Three-photon Rabi model with a Kerr term: can a converged truncation be trusted?

A doublet (σz = ±1, σ₊ = σ₋† = |↑⟩⟨↓|) couples to an untruncated oscillator a. In units of a's quantum,
H = a†a + 1.5σz + 0.0005a†²a² + 0.02(a³ + a†³)(σ₊ + σ₋).
Among the states that H connects to |2,↓⟩ (two quanta), the lowest level seems to settle when a few are kept. Is that plateau the sector's ground energy?

Bounds are rounded outwards (lower ones down, upper ones up). Gaps and percentages come from the printed numbers, and the percentage for the plateau is rounded up.

a³σ₊ annihilates |2,↓⟩, and a†³σ₊ and a†³σ₋ alternately generate |2,↓⟩, |5,↑⟩, |8,↓⟩, |11,↑⟩, |14,↓⟩, …. In this chain d(n) = ⟨n|H|n⟩ and β(n) = ⟨n−1|H|n⟩², counting sites from 0.
|6j+2,↓⟩: d(2j) = (6j+2) − 1.5 + 0.0005(6j+2)(6j+1) = 0.018j² + 6.009j + 0.501, β(2j) = 0.0004(6j+2)(6j+1)(6j).
|6j+5,↑⟩: d(2j+1) = (6j+5) + 1.5 + 0.0005(6j+5)(6j+4) = 0.018j² + 6.027j + 6.51, β(2j+1) = 0.0004(6j+5)(6j+4)(6j+3).
Thus d = 0.501, 6.51, 6.528, 12.555, 12.591, 18.636, 18.69, 24.753, … and β = 0, 0.024, 0.1344, 0.396, 0.8736, 1.632, 2.736, 4.2504, ….

Cut after sites 1, 2, 3, 4, 6 and 8, the chain gives the upper bounds 0.49700865, 0.49699381, 0.49699373, 0.49699373, 0.49699373 and 0.49699373.

Further along, a flat wave of alternating sign has about this energy:
n | (d(n) + d(n+1))/2 | β(n+1) | β(n+2) | mean d minus both √β
2 | 9.5415 | 0.396 | 0.8736 | 7.98
4 | 15.6135 | 1.632 | 2.736 | 12.7
10 | 34.0455 | 15.708 | 20.2464 | 25.6
20 | 65.4855 | 104.832 | 120.2784 | 44.3
40 | 131.0655 | 762.6 | 819.3024 | 74.8
100 | 349.4055 | 11237.664 | 11573.6544 | 136
200 | 785.3055 | 88139.304 | 89459.1744 | 189
400 | 1927.1055 | 698134.584 | 703366.2144 | 253

For any weight q > 0, a link can lower the energy by at most qψ(n)² + (β/q)ψ(n−1)², by a completed square. So H ≥ diag R, with R(n) = d(n) − q(n) − β(n+1)/q(n+1) and q(0) = 0. The weights q(2j) = 0.0005(6j+2)(6j+1) and q(2j+1) = 0.0005(6j+5)(6j+4) give, for n ≥ 1,
R(2j) = 0.018j² + 6.009j + 0.501 − 0.0005(6j+2)(6j+1) − 0.8(6j+3) = 1.2j − 1.9,
R(2j+1) = 0.018j² + 6.027j + 6.51 − 0.0005(6j+5)(6j+4) − 0.8(6j+6) = 1.2j + 1.7.
So the lowest energy is E ≥ R(0) = −1.899.

Now keep up to 6 sites exact. Beyond site 5, R(n) ≥ R(6) = 1.7 ≥ x = 0.49698, so there the pivots of H − x, eliminated inwards by p(n) = d(n) − x − β(n+1)/p(n+1), are at least q(n). From q(6) = 0.19, rounding down:
p(5): 18.13902 − 2.736/0.19 → 3.73902
p(4): 12.09402 − 1.632/3.73902 → 11.65754
p(3): 12.05802 − 0.8736/11.65754 → 11.98308
p(2): 6.03102 − 0.396/11.98308 → 5.99797
p(1): 6.01302 − 0.1344/5.99797 → 5.99061
p(0): 0.00402 − 0.024/5.99061 → 0.00001
All are positive, so E ≥ 0.49698. Each row below is a separate certificate, whose pivots keep more digits than the worked ones. With S = d(0) − E ≈ 0.00401:
last site kept | lower (pivots) | upper (chain cut there) | gap/S | time
1 | −0.70 (tail) | 0.50 | 299 | 5 ms
2 | −0.70 | 0.50 | 299 | 5 ms
3 | 0.49699339 | 0.49699373 | 8.5e-5 | 5 ms
4 | 0.49699344 | 0.49699373 | 7.2e-5 | 4 ms
5 | 0.4969937226 | 0.4969937227 | 2.5e-8 | 6 ms
(tail): set by the least R further out.

So the plateau is the lowest level, to within 0.0002% of S. The last trial state peaks on site 0, |2,↓⟩, with ⟨a†a⟩ ≈ 2.00 and ⟨σz⟩ ≈ −0.999 (uncertified). The first bound is short by 59750% of S.